The Ising ferromagnet in a field on a three-dimensional net with coordination 2, 4 and 6, from its Lee–Yang zeros

The infinite net has sites A, B, C and D in each cell (r₁,r₂,r₃). The bonds are A–A(0,0,1), A–B, A–D(−1,0,0), B–B(0,0,1), B–C, C–C(0,1,0), C–C(0,0,1), C–D and their translates, where a bare letter means cell 0. Relative to all spins up, each bond of unlike spins has weight u = e^(−2βJ) = 1/2, and each down spin z = e^(−2βh) = 1/2. Bound p = lim (ln Z)/N per site.

Bounds are rounded outwards (lower ones down, upper ones up), and the table's gaps come from the printed numbers.

By Lee and Yang all zeros lie at z = e^(iθ), so p is the mean of g(x) = ½ ln(1/4 + (1/2)x) over x = 2 − 2cos θ in [0, 4], and g's derivatives alternate in sign. The cluster expansion p = Σ bₖzᵏ gives cₖ = ⟨cos kθ⟩ = −k bₖ, and then ⟨x⟩ = 2 − 2c₁, ⟨x²⟩ = 6 − 8c₁ + 2c₂, and so on.

A cell has one site of coordination 2, two sites of coordination 4 and one site of coordination 6, eight bonds, no triangles and three four-rings. Expanding the density of down spins on Weitz's tree of self-avoiding walks gives, per cell of four sites:
4b₁ = u² + 2u⁴ + u⁶, so c₁ = −25/256
4b₂ = (1/2)u⁴ + 3u⁶ − 4u⁸ + u¹⁰ − (5/2)u¹², so c₂ ≈ −0.03143
4b₃ = (7/3)u⁶ + u⁸ − 10u¹⁰ + (8/3)u¹² + 6u¹⁴ − 11u¹⁶ + (31/3)u¹⁸, so c₃ ≈ −0.02362
4b₄ = u⁶ + (17/4)u⁸ − 8u¹⁰ − (61/2)u¹² + 74u¹⁴ − 71u¹⁶ + 54u¹⁸ − (119/2)u²⁰ + 87u²² − (209/4)u²⁴, so c₄ ≈ −0.02057
4b₅ = 5u⁸ − (9/5)u¹⁰ − 43u¹² + 20u¹⁴ + 165u¹⁶ − 215u¹⁸ − (578/5)u²⁰ + 485u²² − 540u²⁴ + 609u²⁶ − 663u²⁸ + (1476/5)u³⁰, so c₅ ≈ −0.01272
4b₆ = 2u⁸ + 10u¹⁰ − (275/6)u¹² − 61u¹⁴ + (525/2)u¹⁶ + 356u¹⁸ − 1936u²⁰ + 2543u²² − (6337/3)u²⁴ + 3377u²⁶ − 5281u²⁸ + (16693/3)u³⁰ − (11867/2)u³² + 5044u³⁴ − (10739/6)u³⁶, so c₆ ≈ −0.01005
The next cₖ are about −0.00626, −0.00494, −0.00311, −0.00264.

For k = 0, 1, …, the moments mₖ = ⟨xᵏ⟩ begin 1, 281/128, 55037/8192, then about 22.5997, 79.5140, 287.211. The means of (4 − x)xᵏ begin 231/128, 16899/8192, 2240709/524288, then about 10.8849, 30.8447. These means, and the rules and series below, use the unrounded cₖ.

A Gauss, Radau or Lobatto rule replaces the spectrum by a few weighted nodes with the same moments up to order K, fixing none, one or both ends of x's range as nodes. The others are the roots of a polynomial that is orthogonal under the weight which vanishes at those ends. The rule integrates a Hermite interpolant of g, whose remainder has one sign, so rules with a node at 0 give lower bounds and the others upper bounds.
K = 1: Lobatto gives (231/512) g(0) + (281/512) g(4) ≈ −0.3127 + 0.2225, so p ≥ −0.091.
   Gauss gives g(281/128), so p ≤ 0.150.
K = 2: Radau gives 0.28266 g(0) + 0.7173 g(3.060) ≈ −0.1959 + 0.2068, so p ≥ 0.010.
   Radau gives 0.6317 g(1.143) + 0.3683 g(4) ≈ −0.0621 + 0.1493, so p ≤ 0.088.
K = 3: Lobatto gives 0.2022 g(0) + 0.5164 g(2.072) + 0.2814 g(4) ≈ −0.1402 + 0.0649 + 0.1141, so p ≥ 0.038.
   Gauss, from the roots of 7079936x² − 29269792x + 16690613, gives 0.4537 g(0.6831) + 0.5463 g(3.451) ≈ −0.119 + 0.186, so p ≤ 0.067.
K = 4: Radau, from the roots of x² − 5.076x + 5.240, gives 0.1555 g(0) + 0.3986 g(1.442) + 0.4459 g(3.634) ≈ −0.108 − 0.006 + 0.162, so p ≥ 0.048.
   Radau, from the roots of x² − 3.13164x + 1.21148, gives 0.3509 g(0.4521) + 0.4239 g(2.680) + 0.2252 g(4) ≈ −0.1302 + 0.0983 + 0.0913, so p ≤ 0.060.

Gaps are relative to the last row's midpoint, p ≈ 0.0542, and K = 9 is skipped.
K | p ≥ | p ≤ | gap/p
5 | 0.0517 | 0.0564 | 8.7%
6 | 0.0531 | 0.0552 | 3.9%
7 | 0.05373 | 0.05460 | 1.6%
8 | 0.05398 | 0.05437 | 0.72%
10 | 0.054139 | 0.054217 | 0.14%
These rules and 10 exact moments took 8 s. Up to K = 1 the lower rules don't beat the trivial p ≥ 0. The cluster expansion begins with about 0.04883 + 0.003929 + 0.0009840 + 0.0003214 ≈ 0.05406. Over a range of z, until the bounds grow wide, K = 8 gives:
z | p ≥ | p ≤
1/10 | 0.009931 | 0.009932
1/4 | 0.025541 | 0.025543
1/2 | 0.05398 | 0.05437
3/4 | 0.080 | 0.095

The magnetization is M = ⟨(3/4)/(1/4 + (1/2)x)⟩. That function's derivatives have the opposite signs, so the K = 10 rules swap sides and give 0.8760 ≤ M ≤ 0.8778. Using only |cₖ| ≤ 1 beyond order 10 would leave a gap of 0.00016 in p, 2.1 times the one in the row K = 10.